A moment hierarchy for spins 1 on a tube of 5 stacked triangles

All 15 sites have spin s = 1. H = Σ J Sᵢ·Sⱼ over 27 bonds:
J = 1 on 1–2, 1–3, 1–4, 2–3, 2–5, 3–6, 4–5, 4–6, 4–7, 5–6, 5–8, 6–9, 7–8, 7–9, 7–10, 8–9, 8–11, 9–12, 10–11, 10–12, 10–13, 11–12, 11–14, 12–15, 13–14, 13–15, 14–15
It has 1.4×10⁷ states and 12 site symmetries. Enclose its ground-state energy E₀.

Bounds are rounded outwards (lower ones down, upper ones up). Gaps and percentages come from the printed bounds.

Luttinger–Tisza. As a matrix, J + diag(μ) ⪰ 0 for μ = 2 on {1,2,3,13,14,15} and 3 on {4…12}. Then H + ½Σ μSᵢ² is a sum of squares, and E₀ ≥ −½Σ μ s(s+1) = −½(6×2×2 + 9×3×2) ≥ −39.000. With s² instead, unentangled states have ⟨H⟩ ≥ −19.500.

Or split H into solvable pieces and their symmetry images, and add up the minima. S(A) sums the spins on the sites A:
  0.5 S₄·S(1,5,7) ≥ −0.5×1×(3 + 1) = −2 [12 images]
  0.5 S(1,2,3)² ≥ 0; likewise S(13,14,15)²
  0.5 S(7,8,9)² ≥ 0
Pairs in several pieces get their full J: 2×0.5 = 1 on 1–4, 4–5, 4–7 (and pairs equivalent by symmetry). Subtract the squares' s(s+1) terms, 4.5×2 = 9. So E₀ ≥ −12×2 − 9 = −33. Luttinger–Tisza's optimum would make 0.5 S₄·S(1,5,7) ≈ −2.50, below its minimum.

Singlets on 1–3, 4–7, 5–8, 6–9, 10–13, 11–14, 12–15 give E₀ ≤ −7×2 = −14.

Matrix-product states of spin 0 keeping 10, 30, 100 and 300 multiplets (4 s) certify E₀ ≤ −25.593, −25.744, −25.751 and −25.751. From below, minimize ⟨H⟩ over moments that obey ⟨O†O⟩ ≥ 0 for O in a growing span of operators, and two commutator conditions that any ground state meets. Quadratics are Sᵢ·Sⱼ, Sᵢ×Sⱼ and the symmetric traceless tensors SᵢᵃSⱼᵇ (also with i = j). Gaps are relative to the best trial energy, −25.751:
  the identity and the 15 spins, which is Luttinger–Tisza with the best μ (15 moments, <0.1 s): E₀ ≥ −39.000, gap 51%
  + quadratics on the 27 bonds (167 moments, <0.1 s): E₀ ≥ −27.165, gap 5.5%
  + quadratics on 60 pairs within distance 2 (402 moments, 0.2 s): E₀ ≥ −26.911, gap 4.5%
  + quadratics on all 105 pairs (547 moments, 1 s): E₀ ≥ −26.824, gap 4.2%
  + ⟨[H, Sᵢ·Sⱼ×Sₖ]⟩ = 0 (547 moments, 1 s): E₀ ≥ −26.796, gap 4.1%
  + ⟨[O†, [H, O]]⟩ ≥ 0 (547 moments, 4 s): E₀ ≥ −26.617, gap 3.4%
  + Sᵢ(Sⱼ·Sₖ) and Sᵢ·Sⱼ×Sₖ on connected sites (2645 moments, 11 s): E₀ ≥ −26.008, gap 1.0%
So −1.7339 ≤ E₀/15 ≤ −1.7167. Entanglement gains at least −19.5 + 25.751 = 6.251, and the enclosure's width, 0.257, is 4.1% of that.

The quadratics gain 12.176 in reaching −26.824. That bound falls to −27.631 (7% of the gain lost) without Sᵢ·Sⱼ, falls to −31.906 (42% of the gain lost) without Sᵢ×Sⱼ and falls to −26.849 (under 1% of the gain lost) without the tensors.

Uncertified mean ⟨Sᵢ·Sⱼ⟩ in the last relaxation (trial state in brackets), for 75 of the 105 pairs:
  distance 1: −0.753 (−0.734) on 6 pairs like 1–2, −1.391 (−1.391) on 6 pairs like 1–4, −0.632 (−0.625) on 6 pairs like 4–5, −1.227 (−1.217) on 6 pairs like 4–7, −0.665 (−0.652) on 3 pairs like 7–8
  distance 2: 0.491 (0.489) on 12 pairs like 1–5, 0.820 (0.837) on 6 pairs like 1–7
  distance 3: −0.422 (−0.434) on 12 pairs like 1–8
  distance 4: 0.315 (0.330) on 12 pairs like 1–11
  distance 5: −0.306 (−0.342) on 6 pairs like 1–14
The pieces' gap of 28% arises as the trial state's unrounded correlations give 0.5 S₄·S(1,5,7) ≈ −1.62 against −2, 0.5 S(1,2,3)² ≈ 0.80 against 0 and 0.5 S(7,8,9)² ≈ 1.0 against 0.

With ⟨H⟩ at most the trial energy, quadratics and commutators certify that in any ground state ⟨Sᵢ·Sⱼ⟩, averaged over the 6 pairs like 4–5, is in [−0.75, −0.5], out of [−2, 1]. Likewise S(S+1) ≤ 4.5, so the total spin is at most 1.